Density-matrix bounds for singlet AlH₂⁻ as the orbital space grows

The model geometry, chosen for the singlet, is C2v, with these bond lengths in Å: each Al–H 1.71. Angle: H1–Al–H2 92°. H(M) is the Coulomb Hamiltonian of 6 electrons in the 3 highest filled orbitals of restricted Hartree–Fock/def2-SVP and the first M − 3 of their MP2 natural virtual orbitals, with 5 inner orbitals (3 a₁, 1 b₁, 1 b₂) kept full. This finite model is defined by its integrals in double precision, and its lower bounds say nothing about the continuum.

Orbitals (C2v labels; main atomic weights; outer means beyond the valence shells):
1 (a₁): σ(Al–H); H 1s 50%, Al 3s 44%
2 (b₂): σ(Al–H); H 1s 67%, Al 3p 32%
3 (a₁): on Al; Al 3p 56%, Al 3s 32%
4 (b₂): σ*(Al–H); Al 3p 68%, H 1s 30%
5 (b₁): Al 3pπ
6 (a₁): σ*(Al–H); H 1s 41%, Al 3p 33%
7 (a₁): outer Al p
8 (b₂), 9 (a₁): outer
10 (a₁): outer Al d
11 (b₂): outer
12 (b₁), 13 (a₂), 14 (a₁): outer Al d
15 (b₂): outer H p

E(M) is its lowest singlet eigenvalue, in millihartree (mEh) from the Hartree–Fock determinant Φ, at −242.9399 hartree. How tight are the lower bounds at M = 4, 5, 6, 8, 10, 13 and 15, and does a bound for one space hold in the next?

Energy bounds are rounded outwards (lower ones down, upper ones up), and the tabulated MP2, CCSD and CCSD(T) energies towards E. The gaps and percentages that follow come from the printed numbers, and are rounded up where marked ≤.

⟨H⟩ is linear in the one- and two-electron density matrices (the moments), so its minimum under conditions that every state obeys is a lower bound, here certified in interval arithmetic. The minimizing moments are called the optimum. With annihilators a, occupations n = a†a and their total N, ⟨B†B⟩ ≥ 0 for any linear combination B of monomials aa (D), a†a† (Q) or a†a (G). For aaa (T1) or a†aa (T2), the three-electron terms cancel in ⟨B†B + BB†⟩ ≥ 0. The moments are spin-invariant, and obey the sum rules ⟨X(N − 6)⟩ = ⟨XS_z⟩ = 0 for X = 1 or a†a.

The MP2 occupations of orbitals 4 to 15 are 0.018, 0.017, 0.012, 0.0071, 0.0063, 0.0054, 0.0046, 0.0032, 0.0032, 0.0030, 0.0016, 0.0014. Full CI gives the trial states Ψ, which are numerically exact.
M | determinants | totally symmetric singlet functions | distinct moments | E ≤
4 | C(4,3)² = 16 | 6 | 50 | −8.1112
5 | C(5,3)² = 100 | 18 | 70 | −21.1710
6 | C(6,3)² = 400 | 56 | 135 | −36.5296
8 | C(8,3)² = 3,136 | 358 | 403 | −47.7899
10 | C(10,3)² = 14,400 | 1,574 | 1,001 | −64.627
13 | C(13,3)² = 81,796 | 6,746 | 2,102 | −82.74
15 | C(15,3)² = 207,025 | 16,683 | 3,795 | −89.49

Lower bounds, each with its gap over the correlation energy −E(M) and its seconds (– was not run):
M | DQ | DQG | DQG+T1 | DQG+T1+T2
4 | −8.1113 (≤ 0.0013%, 0.01) | −8.1113 (≤ 0.0013%, 0.02) | −8.1113 (≤ 0.0013%, 0.02) | −8.1113 (≤ 0.0013%, 0.03)
5 | −24.55 (16%, 0.01) | −21.442 (1.3%, 0.02) | −21.2349 (0.30%, 0.04) | −21.1721 (0.0052%, 0.09)
6 | −60.8 (66%, 0.02) | −40.47 (11%, 0.03) | −37.146 (1.7%, 0.06) | −36.5472 (0.048%, 0.2)
8 | −123.9 (159%, 0.06) | −56.58 (18%, 0.1) | −51.95 (8.7%, 0.2) | −47.9265 (0.29%, 1.8)
10 | −205.9 (219%, 0.4) | −76.95 (19%, 0.6) | −72.54 (12%, 1.4) | −64.844 (0.34%, 15)
13 | −268.4 (224%, 2.8) | −94.19 (14%, 3.3) | −92.19 (11%, 8.6) | –
15 | −293 (227%, 14) | −100.57 (12%, 16) | −98.96 (11%, 39) | –
At M = 4 there are only two holes, for which Q is exact.

At M = 5 (moments are uncertified), the DQG optimum violates T1, for example on orbitals 2 [σ(Al–H)], 3 [on Al], 4 [σ*(Al–H)] and 5 [Al 3pπ]. Take B₁ = a₅↓a₅↑a₄↑, B₂ = a₄↑a₃↓a₃↑ and B₃ = a₄↑a₂↓a₂↑ (braces are anticommutators).
rounded mean of | Ψ | DQG
{B₁†, B₁} = n₄↑n₅↑n₅↓ + (1−n₄↑)(1−n₅↑)(1−n₅↓) = 1 − n₄↑ − n₅↑ − n₅↓ + n₄↑n₅↑ + n₄↑n₅↓ + n₅↑n₅↓ | 0.9580 | 0.9601
{B₂†, B₂} = n₃↑n₃↓n₄↑ + (1−n₃↑)(1−n₃↓)(1−n₄↑) | 0.0283 | 0.0272
{B₃†, B₃} = n₂↑n₂↓n₄↑ + (1−n₂↑)(1−n₂↓)(1−n₄↑) | 0.0072 | 0.0069
{B₁†, B₂} = [n₄↑ + (1−n₄↑)]a†₅↑a†₅↓a₃↓a₃↑ = a†₅↑a†₅↓a₃↓a₃↑ | −0.1561 | −0.1596
{B₁†, B₃} = [n₄↑ + (1−n₄↑)]a†₅↑a†₅↓a₂↓a₂↑ = a†₅↑a†₅↓a₂↓a₂↑ | −0.0037 | −0.0051
{B₂†, B₃} = [n₄↑ + (1−n₄↑)]a†₃↑a†₃↓a₂↓a₂↑ = a†₃↑a†₃↓a₂↓a₂↑ | 0.0045 | 0.0048
For B = B₁ + 6B₂ − 3B₃, the last column gives ⟨B†B + BB†⟩ = 0.9601 + 36×0.0272 + 9×0.0069 − 12×0.1596 + 6×0.0051 − 36×0.0048 = −0.0560, against 0.0286 in Ψ. Alone, this 3×3 block gives E ≥ −21.414, closing 10% of the gap.

At M = 5, the DQG optimum violates T2, for example on orbitals 1, 2 [σ(Al–H)], 3 [on Al] and 5 [Al 3pπ]. Take B₁ = a†₅↓a₂↑a₁↑, B₂ = a†₅↓a₃↑a₂↑, B₃ = a†₃↓a₅↑a₂↑ and B₄ = a†₂↓a₅↑a₃↑, with {B₁†, B₄} = 0.
rounded mean of | Ψ | DQG
{B₁†, B₁} = n₁↑n₂↑(1−n₅↓) + (1−n₁↑)(1−n₂↑)n₅↓ = n₅↓ + n₁↑n₂↑ − n₁↑n₅↓ − n₂↑n₅↓ | 0.9644 | 0.9652
{B₂†, B₂} = n₂↑n₃↑(1−n₅↓) + (1−n₂↑)(1−n₃↑)n₅↓ | 0.9585 | 0.9601
{B₃†, B₃} = n₂↑(1−n₃↓)n₅↑ + (1−n₂↑)n₃↓(1−n₅↑) | 0.0310 | 0.0291
{B₄†, B₄} = (1−n₂↓)n₃↑n₅↑ + n₂↓(1−n₃↑)(1−n₅↑) | 0.0066 | 0.0067
{B₁†, B₂} = −[n₂↑(1−n₅↓) − (1−n₂↑)n₅↓]a†₁↑a₃↑ = −(n₂↑ − n₅↓)a†₁↑a₃↑ | −0.0008 | 0.0002
{B₁†, B₃} = [n₂↑ + (1−n₂↑)]a†₁↑a†₃↓a₅↓a₅↑ = a†₁↑a†₃↓a₅↓a₅↑ | 0.0552 | 0.0540
{B₂†, B₃} = −[n₂↑ + (1−n₂↑)]a†₃↑a†₃↓a₅↓a₅↑ = −a†₃↑a†₃↓a₅↓a₅↑ | 0.1561 | 0.1596
{B₂†, B₄} = [n₃↑ + (1−n₃↑)]a†₂↑a†₂↓a₅↓a₅↑ = a†₂↑a†₂↓a₅↓a₅↑ | −0.0037 | −0.0051
{B₃†, B₄} = −[n₅↑ + (1−n₅↑)]a†₂↑a†₂↓a₃↓a₃↑ = −a†₂↑a†₂↓a₃↓a₃↑ | −0.0045 | −0.0048
For B = B₁ + 2B₂ − 12B₃ − 5B₄, the last column gives ⟨B†B + BB†⟩ = 0.9652 + 4×0.9601 + 144×0.0291 + 25×0.0067 + 4×0.0002 − 24×0.0540 − 48×0.1596 + 20×0.0051 − 120×0.0048 = −0.2665, against 0.1406 in Ψ. Alone, this 4×4 block gives E ≥ −21.390, closing 19% of the gap.

At M = 6, the DQG optimum violates T2, for example on orbitals 3 [on Al] and 4, 6 [σ*(Al–H)]. Take B₁ = a†₄↓a₆↓a₃↑ and B₂ = a†₆↑a₄↑a₃↑.
rounded mean of | Ψ | DQG
{B₁†, B₁} = n₃↑(1−n₄↓)n₆↓ + (1−n₃↑)n₄↓(1−n₆↓) = n₄↓ − n₃↑n₄↓ + n₃↑n₆↓ − n₄↓n₆↓ | 0.0157 | 0.0166
{B₂†, B₂} = n₃↑n₄↑(1−n₆↑) + (1−n₃↑)(1−n₄↑)n₆↑ | 0.0089 | −0.0001
{B₁†, B₂} = [n₃↑ + (1−n₃↑)]a†₆↑a†₆↓a₄↓a₄↑ = a†₆↑a†₆↓a₄↓a₄↑ | 0.0057 | 0.0061
The last column's −0.0001 for B₂ is already impossible, and the cross term makes it worse. For B = B₁ − 2B₂, ⟨B†B + BB†⟩ = 0.0166 − 4×0.0001 − 4×0.0061 = −0.0082, against 0.0285 in Ψ. Alone, this 2×2 block gives E ≥ −40.43, closing 1.0% of the gap.

At M = 8, the DQG optimum violates T1, for example on orbitals 2 [σ(Al–H)], 3 [on Al] and 4 [σ*(Al–H)]. Take B₁ = a₃↓a₃↑a₂↑ and B₂ = a₄↓a₄↑a₂↑.
rounded mean of | Ψ | DQG
{B₁†, B₁} = n₂↑n₃↑n₃↓ + (1−n₂↑)(1−n₃↑)(1−n₃↓) = 1 − n₂↑ − n₃↑ − n₃↓ + n₂↑n₃↑ + n₂↑n₃↓ + n₃↑n₃↓ | 0.9436 | 0.9481
{B₂†, B₂} = n₂↑n₄↑n₄↓ + (1−n₂↑)(1−n₄↑)(1−n₄↓) | 0.0126 | 0.0071
{B₁†, B₂} = [n₂↑ + (1−n₂↑)]a†₃↑a†₃↓a₄↓a₄↑ = a†₃↑a†₃↓a₄↓a₄↑ | −0.0766 | −0.0961
In the last column the cross term's size exceeds the Cauchy–Schwarz limit √(0.9481×0.0071) = 0.0820. For B = B₁ + 8B₂, ⟨B†B + BB†⟩ = 0.9481 + 64×0.0071 − 16×0.0961 = −0.1351, against 0.5244 in Ψ. Alone, this 2×2 block gives E ≥ −56.54, closing 0.5% of the gap.

The best bounds enclose the fall in E at each step. The last two columns name the first trial state that lies below the smaller space's lower bound.
step | at least | at most | undercuts DQG | undercuts DQ
4 → 5 | −8.1113 − (−21.1710) = 13.0597 | −8.1112 − (−21.1721) = 13.0609 | M = 5 | M = 5
5 → 6 | −21.1721 − (−36.5296) = 15.3575 | −21.1710 − (−36.5472) = 15.3762 | M = 6 | M = 6
6 → 8 | −36.5472 − (−47.7899) = 11.2427 | −36.5296 − (−47.9265) = 11.3969 | M = 8 | M = 10
8 → 10 | −47.9265 − (−64.627) = 16.7005 | −47.7899 − (−64.844) = 17.0541 | M = 10 | none here
10 → 13 | −64.844 − (−82.74) = 17.896 | −64.627 − (−92.19) = 27.563 | M = 13 | none here
13 → 15 | −92.19 − (−89.49) = −2.7, but 0 since the spaces are nested | −82.74 − (−98.96) = 16.22 | none here | none here
So a bound does not carry over: the best one for M = 4, 5, 6, 8 or 10 is provably false in the next space.

Floating-point approximations, and the side of E(M) on which the bounds put them:
M | MP2 | CCSD | CCSD(T)
4 | −5.6 above | −8.1112 undecided | −8.1112 undecided
5 | −12.1 above | −21.145 above | −21.1517 above
6 | −21.9 above | −36.429 above | −36.480 above
8 | −31.3 above | −47.55 above | −47.696 above
10 | −44.0 above | −64.06 above | −64.462 above
13 | −57.9 above | −81.94 above | −82.54 above
15 | −63.6 above | −88.50 above | −89.26 above
With all 20 virtual orbitals, MP2 gives −73.0.